Testing the textbook uncertainty estimate for a three-term power-law potential in three dimensions

(a) A particle in three dimensions has H = −∇² + V with V = 4r² − 4/r + 8/r² (ħ²/2m = 1). E₀ is its lowest energy with angular momentum ℓ = 3. The kinetic energy here is at least (81/4)/⟨r²⟩. Let C be the minimum over s > 0 of F = 81/(4s²) + V(s). Prove or refute the claim E₀ ≥ C.
(b) As in (a), with V = 4r² − 6/r + 8/r².
(c) As in (a), with V = 4r² − 10/r + 8/r².

Bounds, including those on C, are rounded outwards (lower ones down, upper ones up). Gaps and percentages come from the rounded numbers as printed.

(a) Writing ψ = r³Yf(r), with Y a spherical harmonic, makes f a radial function in 9 dimensions, with ∇²f = f″ + 8f′/r and weight r⁸.

Jensen's inequality would settle it if V were convex in r², but −4/r is concave in it. Here F = 4s² − 4/s + 113/(4s²), and
  s²(F − 75/4) = 4s⁴ − 75s²/4 − 4s + 113/4 = 4(s² − 5/2)² + (5/4)(s − 8/5)² + 1/20 ≥ 0
while F(8/5) = 256/25 − 5/2 + 2825/256 = 120161/6400 < 18.7752. So C is at most that, and at least 75/4 = 18.75.

For real W(r), integrating ‖f′ + Wf‖² by parts gives H = A†A + U, with A = d/dr + W and U = V + div W − W², where div W = W′ + 8W/r (it is enough to treat f that vanish near r = 0). As A†A ≥ 0, E₀ ≥ inf U, and a number lies under U if the difference can be written with no negative term. With W = br + a/r, U = (4 − b²)r² + 9b − 2ab − 4/r + (−a² + 7a + 8)/r², and inf U is largest near a = −0.667 and b = 2.00. For W = 2r − 2/(3r),
  div W = 18 − 14/(3r²) and W² = 4r² − 8/3 + 4/(9r²)
  U = 62/3 − 4/r + 26/(9r²)
  r²(U − 752/39) = 18r²/13 − 4r + 26/9 = (18/13)(r − 13/9)² ≥ 0
so E₀ ≥ 752/39 > 19.2820. That exceeds C, so the claim is true here.

Upper bound. The mean energy of any trial state is at least E₀. The state f = r e^(−a²r²/2) has ⟨rⁿ⁺²⟩/⟨rⁿ⟩ = (n + 11)/(2a²) and ⟨r⟩ = 256/(63√π·a), and kinetic energy 67a²/18. So ⟨H⟩ = 67a²/18 + 22/a² − 1024a/(315√π) + 16a²/9, which has a minimum near a = 1.46, and a = 29/20 gives E₀ ≤ 56347/7200 + 8800/841 − 7424/(1575√π) + 841/225 < 19.3681.

So 19.2820 ≤ E₀ ≤ 19.3681, a gap of 0.75% of the height above the bottom of the well (11.5). Numerically (uncertified) E₀ ≈ 19.36249. On the same scale the lower bound misses it by 0.70%, and the upper by 0.049%. C ≈ 18.77015 lies below the numerical E₀ by 5.2% of that scale.

(b) Jensen's inequality would settle it if V were convex in r², but −6/r is concave in it. Here F = 4s² − 6/s + 113/(4s²), and
  s²(F − 699/40) = 4s⁴ − 699s²/40 − 6s + 113/4 = 4(s² − 49/20)² + (17/8)(s − 24/17)² + 2/425 ≥ 0
while F(3/2) = 9 − 4 + 113/9 = 158/9 < 17.556. So C is at most that, and at least 699/40 = 17.475.

With W = br + a/r, U = (4 − b²)r² + 9b − 2ab − 6/r + (−a² + 7a + 8)/r², and inf U is largest near a = −0.501 and b = 2.00. For W = 2r − 1/(2r),
  div W = 18 − 7/(2r²) and W² = 4r² − 2 + 1/(4r²)
  U = 20 − 6/r + 17/(4r²)
  r²(U − 143/8) = 17r²/8 − 6r + 17/4 = (17/8)(r − 24/17)² + 1/68 ≥ 0
so E₀ ≥ 143/8 = 17.875. That exceeds C, so the claim is true here.

Upper bound. The state f = r e^(−a²r²/2) has ⟨rⁿ⁺²⟩/⟨rⁿ⟩ = (n + 11)/(2a²) and ⟨r⟩ = 256/(63√π·a), and kinetic energy 67a²/18. So ⟨H⟩ = 67a²/18 + 22/a² − 512a/(105√π) + 16a²/9, which has a minimum near a = 1.48, and a = 22/15 gives E₀ ≤ 16214/2025 + 225/22 − 11264/(1575√π) + 7744/2025 < 18.024.

So 17.875 ≤ E₀ ≤ 18.024, a gap of 1.2% of the height above the bottom of the well (12.1). Numerically (uncertified) E₀ ≈ 18.0093. On the same scale the lower bound misses it by 1.1%, and the upper by 0.12%. C ≈ 17.4965 lies below the numerical E₀ by 4.2% of that scale.

(c) Jensen's inequality would settle it if V were convex in r², but −10/r is concave in it. Here F = 4s² − 10/s + 113/(4s²), and
  s²(F − 119/8) = 4s⁴ − 119s²/8 − 10s + 113/4 = 4(s² − 9/4)² + (25/8)(s − 8/5)² ≥ 0
while F(3/2) = 9 − 20/3 + 113/9 = 134/9 < 14.889. So C is at most that, and at least 119/8 = 14.875.

With W = kr + b + a/r, U = (4 − k²)r² − 2bkr − 2ak − b² + 9k + (−2ab + 8b − 10)/r + (−a² + 7a + 8)/r², and inf U is largest near a = −0.841, b = 0.596 and k = 1.90. For W = 19r/10 + 3/5 − 17/(20r),
  div W = 171/10 + 24/(5r) − 119/(20r²) and W² = 361r²/100 + 57r/25 − 287/100 − 51/(50r) + 289/(400r²)
  U = 39r²/100 − 57r/25 + 1997/100 − 209/(50r) + 531/(400r²)
  r²(U − 3041/200) = 39r⁴/100 − 57r³/25 + 953r²/200 − 209r/50 + 531/400 = (39/100)(r² − 38r/13 + 11/6)² + 7r²/2600 + 1/60 ≥ 0
so E₀ ≥ 3041/200 = 15.205. That exceeds C, so the claim is true here.

Upper bound. The state f = r e^(−a²r²/2) has ⟨rⁿ⁺²⟩/⟨rⁿ⟩ = (n + 11)/(2a²) and ⟨r⟩ = 256/(63√π·a), and kinetic energy 67a²/18. So ⟨H⟩ = 67a²/18 + 22/a² − 512a/(63√π) + 16a²/9, which has a minimum near a = 1.53, and a = 31/20 gives E₀ ≤ 64387/7200 + 8800/961 − 3968/(315√π) + 961/225 < 15.264.

So 15.205 ≤ E₀ ≤ 15.264, a gap of 0.44% of the height above the bottom of the well (13.3). Numerically (uncertified) E₀ ≈ 15.2286. On the same scale the lower bound misses it by 0.18%, and the upper by 0.27%. C ≈ 14.8876 lies below the numerical E₀ by 2.6% of that scale.